Ising model on the centred rectangular lattice: how to share the energy among clusters

The infinite centred rectangular lattice consists of the integer points (x, y) with x + y even, with metric R² = x² + 2y². Each site has a spin σ = ±1, and H = Σ J σᵢσⱼ − Σ h σᵢ, counting each pair once, with couplings labelled by symmetry class.

class | R² | example | pairs per site
1 | 3 | (0,0) to (1,1) | 2
3 | 8 | (0,0) to (0,2) | 1

Bound the ground-state energy per site, E₀, for (J₁, J₃, h) = (1, −1, 2) and (3, 3, 13).

With spatial averages M = ⟨σ⟩ and C = ⟨σᵢσⱼ⟩, the energy per site is E = 2J₁C₁ + J₃C₃ − hM. If a cluster's energy ε averages to E over its symmetry images, then E₀ ≥ min ε. Equal shares divide each coefficient by the number of such terms in the cluster. Optimized shares, from a linear program, move weight between terms that are congruent under the lattice's symmetries. Consistent marginals also allow differences of congruent products that are not in H, which average to zero too. Every bound is checked exactly on all states. The clusters need not be nested, and a site's letter also stands for its value.

sites | cluster | terms in M, C₁, C₃ | states up to symmetry
4 | a (1,−1), b (0,0), c (2,0), d (1,1) | 4, 4, 1 | 9
5 | a (0,−2), b (1,−1), c (0,0), d (1,1), e (0,2) | 5, 4, 3 | 20
8 | a (0,−2), b (2,−2), c (1,−1), d (0,0), e (2,0), f (1,1), g (0,2), k (2,2) | 8, 8, 5 | 84
9 | a (1,−1), b (0,0), c (2,0), d (−1,1), e (1,1), f (3,1), g (0,2), k (2,2), l (1,3) | 9, 12, 4 | 168
12 | a (0,−2), b (2,−2), c (−1,−1), d (1,−1), e (3,−1), f (0,0), g (2,0), k (−1,1), l (1,1), m (3,1), o (0,2), p (2,2) | 12, 16, 7 | 1104

The 4-site cluster can be checked by hand. The table below lists its states up to symmetry, with their sums of the terms in M, C₁, C₃, and their energies.
For (1, −1, 2), equal shares for (M, C₁, C₃) are (−1/2, 1/2, −1), which gives ε₁ ≥ −3.
For (3, 3, 13), equal shares are (−13/4, 3/2, 3), which gives ε₂ ≥ −19/2. Adding −(13/12)(a + d) + (13/12)(b + c), which averages to 0, gives ε₂′ ≥ −22/3.

abcd | sums of its terms | 2ε₁ | 4ε₂ | 3ε₂′
++++ | 4, 4, 1 | −2 | −16 | −12
+++− | 2, 0, −1 | 0 | −38 | −22
++−+ | 2, 0, 1 | −4 | −14 | −17
++−− | 0, 0, −1 | 2 | −12 | −9
+−−+ | 0, −4, 1 | −6 | −12 | −22
+−−− | −2, 0, −1 | 4 | 14 | 4
−++− | 0, −4, 1 | −6 | −12 | 4
−+−− | −2, 0, 1 | 0 | 38 | 35
−−−− | −4, 4, 1 | 6 | 88 | 66

For (1, −1, 2), take σ = −1 only where x ≡ 0 mod 2 (2-site cell). Its moments (M, C₁, C₃) are (0, −1, 1), so E₀ ≤ −3. The table gives a lowest state of each cluster under equal shares, and its lower bounds. Gaps, in brackets, are relative to the ordering energy (a uniformly random configuration’s energy minus this one’s), 3. Consistent marginals gain nothing over optimized shares on these clusters. An entry “same” repeats the bound to its left.

sites | lowest state | equal | optimized
4 | +−−+ | −3 | same
5 | +−+−+ | −17/5 (13%) | −3
8 | ++−++−++ | −4 (33%) | −3
9 | +−−+++−−+ | −29/9 (7.4%) | −3
12 | ++−−−++−−−++ | −3 | same

So E₀ = −3. On 5 sites equal shares pick +−+−+, which, averaged over the cluster's symmetries, gives ⟨b⟩ = −1 but ⟨a⟩ = 1, although these are congruent.

For (3, 3, 13), take σ = −1 only where y ≡ 0 mod 3 (3-site cell). Its moments are (1/3, −1/3, −1/3), so E₀ ≤ −22/3. Gaps, in brackets, are relative to the ordering energy, 22/3. Consistent marginals gain nothing over optimized shares on these clusters.

sites | lowest state | equal | optimized
4 | +++− | −19/2 (30%) | −22/3
5 | ++−++ | −44/5 (20%) | −22/3
8 | ++−++−++ | −19/2 (30%) | −22/3
9 | ++++−++++ | −73/9 (11%) | −22/3
12 | +++++−−+++++ | −191/21 (24%) | −22/3

So E₀ = −22/3. On 4 sites equal shares pick +++−, which gives ⟨b⟩ = 1 but ⟨a⟩ = 0.

The linear programs for the two largest clusters took 0.05 s on 9 sites and 0.6 s on 12 sites.